TM gap above band 4 of a rectangular photonic crystal of round rods, with plane group p2gg

Light in the plane of an infinite crystal obeys −∇²E = (2πν)² εE, for the field perpendicular to the plane, where ν is 1 over the vacuum wavelength. The cell is spanned by perpendicular vectors of lengths 1 and 1.25. With centres in fractional coordinates, ε = 12 in discs of radius 0.13 centred at (0.15, 0.3), (0.35, 0.8), (0.65, 0.2) and (0.85, 0.7); and ε = 1 elsewhere. Bound max ν₄(k) and min ν₅(k) over the Brillouin zone.

Bounds, including that on |k|, are rounded outwards (lower ones down, upper ones up). So are the percentages that bound gap/midgap, which come from the printed bounds on ν.

Wave vectors are listed in the reciprocal basis, so exp(2πi G·r) is periodic for integers G = (h, j), and |G|² = h² + 0.64j². The discs fill f = 4×π×0.13²/1.25 ≈ 0.1699 of the cell. So ε has mean 2.869 and Fourier coefficients 11 × f F S, where F = 2J₁(x)/x at x = 2π|G| × radius, and S is the mean of exp(−2πi G·r) over the centres. These are the first few, with each entry calculated from unrounded values:

G | G² | x | F | S | coefficient
(0, 1) | 0.64 | 0.65 | 0.948 | 0 | 0
(1, 0) | 1 | 0.82 | 0.919 | 0 | 0
(1, 1) | 1.64 | 1.05 | 0.869 | −0.182 | −0.295
(0, 2) | 2.56 | 1.31 | 0.801 | −0.809 | −1.211
(1, 2) | 3.56 | 1.54 | 0.731 | 0.476 | 0.650
(2, 0) | 4 | 1.63 | 0.702 | −0.309 | −0.405
(2, 1) | 4.64 | 1.76 | 0.660 | −0.905 | −1.115

Write [g] for a function's matrix in the kept plane waves. Ritz's method, with [ε], gives upper bounds. By Cauchy–Schwarz, multiplication by a positive g is at least the operator that is [1/g]⁻¹ on those waves and 0 on the rest. Apply that to g = c − ε, with a constant c > 12. The omitted waves then decouple and see ε = c. So replacing [ε] by c − [1/g]⁻¹ gives lower bounds, so long as each omitted wave has |k + G|² ≥ cν².

Symmetry and time reversal leave 1/4 of the zone, a quadrilateral with corners Γ = (0, 0), Y = (0, 1/2), X = (1/2, 0) and S = (1/2, 1/2). There |k| ≤ 0.6404, so c = (least omitted |G| − 0.6404)²/0.79², rounded down, serves up to ν = 0.79. Where a coarse search puts the edges:

waves | next G² | c | ν₄ at Y | ν₅ at Γ | time
15 | 4 | 2.96 | ≤ 0.473, no lower bound | ≤ 0.709, no lower bound | 4 ms
47 | 11.56 | 12.2 | [0.371, 0.452] | [0.502, 0.677] | 10 ms
133 | 35.24 | 44.9 | [0.4423, 0.4473] | [0.6525, 0.6607] | 31 ms
353 | 89.96 | 125 | [0.44594, 0.44689] | [0.6582, 0.6600] | 0.3 s

With 353 waves, the symmetry points and corners have:

k | vacuum ν² | ν₄ | ν₅
Γ | 0, 16/25 (×2), 1 (×2) | [0.441, 0.443] | [0.658, 0.660]
Y | 4/25 (×2), 29/25 (×4) | [0.445, 0.447] | [0.727, 0.731]
X | 1/4 (×2), 0.89 (×4) | [0.410, 0.412] | [0.702, 0.705]
S | 0.41 (×4), 1.69 (×4) | [0.353, 0.355] | [0.738, 0.741]

The quadratic form is convex in k. So on a triangle, the top Ritz value in the centre's four lowest states is greatest at a corner, and bounds ν₄ from above. Five triangles give ν₄ ≤ 0.4798:

corners | its ν there
Γ, Y, (1/4, 1/4) | 0.4557, 0.4647, 0.4502
Γ, X, (1/4, 1/4) | 0.4798, 0.4363, 0.4427
(1/4, 1/4), Y, (1/4, 1/2) | 0.4389, 0.4691, 0.4241
(1/4, 1/4), (1/4, 1/2), S | 0.4485, 0.4224, 0.3657
(1/4, 1/4), X, S | 0.4441, 0.4444, 0.3744

For ν₅, take the lower-bound form, replace it by its tangent in k at the centre, and add a large penalty, of rank four, on its own four lowest states there. The least eigenvalue is then at most ν₅², and concave in k, so it's least at a corner. Five triangles give ν₅ ≥ 0.6278:

corners | its ν there
Γ, (0, 1/4), (1/4, 1/4) | 0.6404, 0.6801, 0.6720
Γ, X, (1/4, 1/4) | 0.6278, 0.6714, 0.6745
(0, 1/4), Y, (1/4, 1/4) | 0.6809, 0.7172, 0.6742
(1/4, 1/4), Y, S | 0.6791, 0.6927, 0.7106
(1/4, 1/4), X, S | 0.6760, 0.6730, 0.7187

Now bisect the worst cell repeatedly, each half keeping its parent's bound if that is better.

triangles | max ν₄ ≤ | min ν₅ ≥ | gap/midgap ≥ | time
2 + 2 | 0.5030 | 0.5938 | 16.5% | 0.1 s
5 + 5 | 0.4798 | 0.6278 | 26.7% | 0.4 s
20 + 20 | 0.4500 | 0.6569 | 37.3% | 1.9 s
80 + 80 | 0.4473 | 0.6582 | 38.1% | 7.6 s
240 + 80 | 0.4470 | 0.6582 | 38.2% | 12 s

So 0.4470 < ν < 0.6582 has no TM mode. Conversely ν₄ ≥ 0.44594 at Y and ν₅ ≤ 0.6600 at Γ, which encloses both edges and limits the ratio to 38.8%. Before rounding, the cutoff's uncertainty in those two levels makes up 96% of the enclosures' combined width. Those two Ritz states hold 94% and 56% of their electric energy where ε = 12.

TE modes fill this gap: band 2 runs from below 0.343 at Y to above 0.6 at Γ and band 3 runs from below 0.558 at S to above 0.765 at Y.

With 147 waves and other sizes:

radius | max ν₄ | min ν₅
0.115 | [0.468, 0.479] | [0.701, 0.713]
0.125 | [0.448, 0.458] | [0.665, 0.679]
0.135 | [0.431, 0.440] | [0.629, 0.644]
0.145 | [0.417, 0.424] | [0.595, 0.610]

Raising ε anywhere lowers every frequency, so 0.479 < ν < 0.595 stays free of TM modes even if each radius errs independently by up to 0.015.